19 + 6 unequal charges on the sphere S² with the long-range repulsion −r

25 classical particles lie on the unit sphere in ℝ³: 19 of kind A with charge q = 1 and 6 of kind B with charge q = 10. A pair at chord distance r has the energy qq′ times −r. Enclose the lowest total energy E₀.

Bounds are rounded outwards (lower ones down, upper ones up). Unless stated otherwise, gaps come from the printed bounds, and shares of the gap are rounded so that they add up.

With t = x·y = 1 − r²/2, two unit charges have f(t) = −(2 − 2t)^(1/2). The zonal polynomials of S² are P₁ = t, P₂ = (3t² − 1)/2, P₃ = (5t³ − 3t)/2, P₄ = (35t⁴ − 30t² + 3)/8, … By the addition theorem, Σ_ij z_i z_j P_k(t_ij) ≥ 0 for any weights z.

First take z = q. Then any h = Σ c_k P_k ≤ f with c₁, c₂, … ≥ 0 gives E₀ ≥ [6241c₀ − 619h(1)]/2, as Σq = 79 and Σq² = 619. That is the Delsarte–Yudin problem for M = 6241/619 ≈ 10.082 equal particles. If their low multipoles vanished, a particle's partners would have Σ t^j = M⟨t^j⟩ − 1, with the uniform average ⟨t^j⟩, that is −1, 2.3608, −1, 1.0165, −1, … The best h of degree m touches f at the nodes t of their Gauss or Radau rule, with weights w, and proves 309.5 Σ w f. The table uses the unrounded t and w.
m | t (w) | f(t) | lower bound
1 | −0.110 (9.08) | −1.490 | −4189
2 | −1 (2.16), 0.168 (6.92) | −2.000, −1.290 | −4101.2
3 | −0.665 (4.05), 0.336 (5.03) | −1.825, −1.152 | −4081.7
4 | −1 (0.58), −0.551 (3.83), 0.363 (4.67) | −2.000, −1.761, −1.129 | −4080.3

A single h touches f at the same t for all pairs, whatever their charges. Instead give pairs of the kinds a and b their own h_ab = c_ab + Σ G_k[a, b] P_k ≤ f. If the matrices G_k are positive semidefinite, each multipole term T_k = ½ Σ_ij q_i q_j G_k[a_i, a_j] P_k(t_ij) is nonnegative, and E is a constant plus Σ_pairs qq′(f − h_ab) + Σ T_k. A certificate of degree 4, checked in interval arithmetic, is
h_AA = −1.34417 + 0.7912 P₁ + 0.1764 P₂ + 0.0784 P₃ + 0.0372 P₄
h_AB = −1.34519 + 0.7688 P₁ + 0.1473 P₂ + 0.0422 P₃ + 0.0088 P₄
h_BB = −1.35387 + 0.7471 P₁ + 0.1231 P₂ + 0.0246 P₃ + 0.0021 P₄
The G_k pass an exact positivity test, with determinants 5.2×10⁻⁵, 1.8×10⁻⁵, 0.00015, 6.8×10⁻⁷. The constant is qq′c_ab for each pair, less ½q² Σ_k G_k[a, a] for each particle:
E₀ ≥ 171 × (−1.34417) + 1140 × (−1.34519) + 1500 × (−1.35387) − 9.5 × 1.0832 − 300 × 0.8969 = −4073.53507.

Semidefinite programs give the best certificates. The middle columns are the dual optimum's nearest shell with at least 0.05 partners, as t (partners), and are uncertified.
degree | A around A | A around B | B around B | lower bound | seconds
1 | 0.08 (18) | −0.043 (19) | −0.183 (5) | −4186 | 0.05
2 | 0.442 (15.75) | 0.26 (13.59) | 0.046 (4.01) | −4097.6 | 0.07
4 | 0.801 (10.08) | 0.442 (8.61) | 0.162 (3.32) | −4073.41 | 0.2
6 | 0.86 (7.74) | 0.495 (7) | 0.167 (3.32) | −4071.49 | 0.2
8 | 0.902 (6.24) | 0.501 (5.52) | 0.184 (3.36) | −4070.766 | 0.3
13 | 0.928 (4.14) | 0.526 (4.63) | 0.186 (3.35) | −4070.510 | 0.6
22 | 0.928 (3.99) | 0.532 (4.5) | 0.185 (3.35) | −4070.500 | 1.2

The best of 800 numerical descents (point group C1) has its nearest pairs in these ranges (up to four in a row).
pairs | t (partners) | energy of all such pairs
A around A | 0.97 to 0.07 (12.53), −0.0006 to −0.59 (4), −0.66 to −0.87 (0.84), −0.93 to −1 (0.63) | −183.2586
A around B | 0.62 to 0.49 (4.83), 0.41 to 0.21 (3), 0.13 to −0.89 (11.17) | −1644.1983
B around B | 0.2 to 0.16 (3), −0.36 to −0.39 (0.67), −0.61 (0.33), −0.88 to −0.89 (1) | −2242.6686
So −4070.500 ≤ E₀ ≤ −4070.125. Relative to the correlation energy (the 322.1 saved over random positions), the gap is 3.2% with a single h of degree 4, and with matrices 36% at degree 1, 8.5% at 2, 1.0% at 4, 0.42% at 6, 0.20% at 8, 0.12% at 13 and 0.12% at 22.

From unrounded values, the last gap comes from f − h on BB pairs (31%), f − h on AA pairs (23%), f − h on AB pairs (9%), T₇ (7%) and other terms, each no larger (30% in all). In the degree-22 certificate, the top eigenvectors of G₁, G₂, …, times the charges, weight a B 9.65, 8.04, 5.28, 1.79, −0.75, −2.02, −1.47 times as much as an A, against the charge ratio 10.